A sum of squares for three coupled anharmonic coordinates

(a) A particle in three dimensions has H = −∇² + V with V = y⁴/4 + 2y²z² + 2z⁴ + 4x² − xy/4 + 2z² (ħ²/2m = 1). E₀ is its lowest energy. Enclose E₀ between a sum of squares and a Gaussian.
(b) As in (a), with V = 2y⁴ + 2y²z² + 2z⁴ + 4x² − xy/4 + 2z².
(c) As in (a), with V = 4y⁴ + 2y²z² + 2z⁴ + 4x² − xy/4 + 2z².

Bounds are rounded outwards (lower ones down, upper ones up). Gaps and percentages come from the rounded numbers as printed.

(a) For any real vector field W, H = ΣAᵢ†Aᵢ + U with Aᵢ = ∂ᵢ + Wᵢ and U = V + div W − |W|². So E₀ ≥ min U.

W = (x, y, z) has div W = 3 and |W|² = x² + y² + z², so
  U = y⁴/4 + 2y²z² + 2z⁴ + 3x² − xy/4 − y² + z² + 3
    = (1/4)(y² + 2z² − 101/50)² + (z² + 1/100)² + y²z² + 3(x − y/24)² + 23y²/4800 + 3z² + 9899/5000
and E₀ ≥ 9899/5000 > 1.979.

W = (23x/12, 3y/4, 23z/12) has div W = 55/12 and |W|² = 529x²/144 + 9y²/16 + 529z²/144, so
  U = y⁴/4 + 2y²z² + 2z⁴ + 47x²/144 − xy/4 − 9y²/16 − 241z²/144 + 55/12
    = (1/4)(y² + 11z²/4 − 49/40)² + (7/64)(z² − 11/90)² + 5y²z²/8 + (47/144)(x − 18y/47)² + y²/470 + 3z²/80 + 34073/8100
and E₀ ≥ 34073/8100 > 4.206.

Upper bound. Let ψ² be Gaussian with covariance C = [[α, κ, 0], [κ, β, 0], [0, 0, δ]] and mean 0, so that its kinetic energy is tr C⁻¹/4. Here ⟨V⟩ = 3β²/4 + 2βδ + 6δ² + 4α − κ/4 + 2δ. With α = 1/4, β = 1/2, δ = 3/16 and κ = 1/100, E₀ ≤ (1250/1249 + 625/1249 + 4/3) + (3/16 + 3/16 + 27/128 + 1 − 1/400 + 3/8) < 4.793.

So 4.206 ≤ E₀ ≤ 4.793, a gap of 12% of the zero-point energy (4.74). Numerically (uncertified) E₀ ≈ 4.7449. On the same scale the lower bounds 1.979 and 4.206 miss it by 58% and 11%, and the upper by 1.0%.

(b) W = (5x/3, 5y/3, 5z/3) has div W = 5 and |W|² = 25x²/9 + 25y²/9 + 25z²/9, so
  U = 2y⁴ + 2y²z² + 2z⁴ + 11x²/9 − xy/4 − 25y²/9 − 7z²/9 + 5
    = 2(y² + z²/3 − 53/72)² + (16/9)(z² + 1/96)² + 2y²z²/3 + (11/9)(x − 9y/88)² + 325y²/2112 + z²/6 + 6767/1728
and E₀ ≥ 6767/1728 > 3.91.

W = (19x/10, 3y/2, 2z) has div W = 27/5 and |W|² = 361x²/100 + 9y²/4 + 4z², so
  U = 2y⁴ + 2y²z² + 2z⁴ + 39x²/100 − xy/4 − 9y²/4 − 2z² + 27/5
    = 2(y² + z²/2 − 47/80)² + (3/2)(z² − 11/40)² + (39/100)(x − 25y/78)² + 187y²/3120 + 3677/800
and E₀ ≥ 3677/800 > 4.59.

Upper bound. Here ⟨V⟩ = 6β² + 2βδ + 6δ² + 4α − κ/4 + 2δ. With α = 1/4, β = 1/4, δ = 1/4 and κ = 0, E₀ ≤ (1 + 1 + 1) + (3/8 + 1/8 + 3/8 + 1 + 1/2) = 43/8 < 5.38.

So 4.59 ≤ E₀ ≤ 5.38, a gap of 15% of the zero-point energy. Numerically (uncertified) E₀ ≈ 5.313. On the same scale the lower bounds 3.91 and 4.59 miss it by 26% and 14%, and the upper by 1.3%.

(c) W = (19x/10, 19y/10, 19z/10) has div W = 57/10 and |W|² = 361x²/100 + 361y²/100 + 361z²/100, so
  U = 4y⁴ + 2y²z² + 2z⁴ + 39x²/100 − xy/4 − 361y²/100 − 161z²/100 + 57/10
    = 4(y² + z²/4 − 183/400)² + (7/4)(z² − 27/100)² + (39/100)(x − 25y/78)² + 31y²/3120 + z²/4 + 5919/1250
and E₀ ≥ 5919/1250 > 4.735.

W = (15x/8, 13y/8, 15z/8) has div W = 43/8 and |W|² = 225x²/64 + 169y²/64 + 225z²/64, so
  U = 4y⁴ + 2y²z² + 2z⁴ + 31x²/64 − xy/4 − 169y²/64 − 97z²/64 + 43/8
    = 4(y² + z²/4 − 185/512)² + (7/4)(z² − 29/128)² + (31/64)(x − 8y/31)² + 27y²/124 + 19509/4096
and E₀ ≥ 19509/4096 > 4.762.

Upper bound. Here ⟨V⟩ = 12β² + 2βδ + 6δ² + 4α − κ/4 + 2δ. With α = 1/4, β = 5/24, δ = 5/24 and κ = 1/300, E₀ ≤ (9375/9373 + 11250/9373 + 6/5) + (25/48 + 25/288 + 25/96 + 1 − 1/1200 + 5/12) < 5.685.

So 4.762 ≤ E₀ ≤ 5.685, a gap of 16% of the zero-point energy. Numerically (uncertified) E₀ ≈ 5.6367. On the same scale the lower bounds 4.735 and 4.762 miss it by 16% and 16%, and the upper by 0.86%.